Is there a gap in a qutrit chain with the moves 01 ↔ 10, 02 ↔ 20 and 12 ↔ 21?

Each site of an infinite chain has the states |0⟩, |1⟩, |2⟩, and H = Σhᵢ, where hᵢ acts on 2 consecutive sites as 2P₁ + 2P₂ + P₃ + P₄, with orthogonal projectors on
P₁: |01⟩ − 3|10⟩
P₂: 3|02⟩ − 2|20⟩
P₃: |12⟩ − 2|21⟩
P₄: the span of |11⟩, |22⟩
Bound Δ, the infimum of the positive spectrum over all finite defects and domain walls between zero-energy states.

All bounds are rounded outwards (lower ones down, upper ones up). The percentage width comes from the printed bounds, as does the percentage after “at least”, which is rounded down.

The moves conserve the counts N(1) and N(2). Up to period 3, the repeating pattern on which no term acts is 0.

Upper bounds. H maps a finite defect in such patterns only to other shapes and positions of it, and any positive level among these is at least Δ (z is the Bloch phase per step, tried at ±1). A search of hundreds of defects for low levels gave these examples:
- …000 1 000… only hops, in steps of 1. On it 5H = 10 − 3z − 3z⁻¹. At z = 1 this is 4/5.
- …000 2 000… only hops, in steps of 1. On it 13H = 26 − 12z − 12z⁻¹. At z = 1 this is 2/13.

On 3 sites, h₁+h₂ splits the strings on which it acts into connected classes:
001 010 100: [[1,−3,0], [−3,10,−3], [0,−3,9]]/5, eigenvalues 0, 7/5, 13/5
002 020 200: [[18,−12,0], [−12,26,−12], [0,−12,8]]/13, eigenvalues 0, 14/13, 38/13
011 101 110: [[6,−3,0], [−3,10,−3], [0,−3,14]]/5, characteristic polynomial (x − 2)(25x² − 100x + 66), eigenvalues (10 − √34)/5, 2, (10 + √34)/5
012 021 102 120 201 210: [[26,−26,−39,0,0,0], [−26,142,0,0,−60,0], [−39,0,207,−60,0,0], [0,0,−60,53,0,−26], [0,−60,0,0,53,−39], [0,0,0,−26,−39,169]]/65, eigenvalues 0, 0.368, 0.535, 2.50, 2.97, …
022 202 220: [[31,−12,0], [−12,26,−12], [0,−12,21]]/13, characteristic polynomial (x − 2)(169x² − 676x + 363), eigenvalues (26 − √313)/13, 2, (26 + √313)/13
111 (and 1 more with this spectrum): 2
112 121 211 (and 1 more with this spectrum): [[6,−2,0], [−2,5,−2], [0,−2,9]]/5, eigenvalues 3/5, 7/5, 2

Lower bounds. Let εₘ be the least nonzero level of m consecutive terms with open ends. Terms more than 1 apart commute, so their products are ≥ 0, and ‖h‖ ≤ 2. Squaring the block and adding its translates, as Knabe did, then gives Δ ≥ (mεₘ − 2)/(m − 1), which no length below makes positive. More flexibly, a semidefinite program makes Σᵢⱼhᵢhⱼ/(m − |i − j|) − γΣhᵢ/m + Y⊗1 − 1⊗Y ≥ 0 on the block, where Y acts on the excited states of m − 1 terms, within each class of strings that they connect. Over all translates Y cancels and only distant products are missing, so H² ≥ γH and Δ ≥ γ.
m | largest matrix | εₘ ≥ | in the class of | unknowns in Y | γ | seconds
2 | 6 | 0.3675 | 012 | 5 | fails (≈ −0.63) | 0.02
3 | 12 | 0.1916 | 0012 | 47 | fails (≈ −0.090) | 0.03
4 | 30 | 0.1298 | 00012 | 339 | 0.0886 | 0.2
5 | 90 | 0.1044 | 000012 | 2417 | 0.153846 | 2
6 | 210 | 0.0928 | 0000012 | – | not run | 0.1

What mattered at m = 4. Each version of that inequality is limited by a worst block state (uncertified), whose products at distance 0, 1, … add up to about the best γ, in units of its energy. With Y = 0 it has 6, 22, 40, 32% of its energy on successive terms, whereas Y forces equal shares.
version | % of its energy in the leading parts of h | products by distance | γ
Y = 0 | P₂: 58, P₃: 40, P₁: 2 | 1.603, −1.940, 0.011, 0.001 | none
no products beyond distance 1 | P₂: 39, P₃: 33, P₁: 28 | 1.669, −1.747 | none
full | P₁: 41, P₃: 34, P₂: 25 | 1.6587, −1.6250, 0.0451, 0.0098 | 0.0886

So 0.153846 ≤ Δ ≤ 2/13, a width of under 0.001% of the upper bound. The level ε₆ ≤ 0.0929, with 1, 4, 10, 21, 34, 30% of its energy on successive terms, lies at least 39% below Δ: the ends put it inside the bulk gap.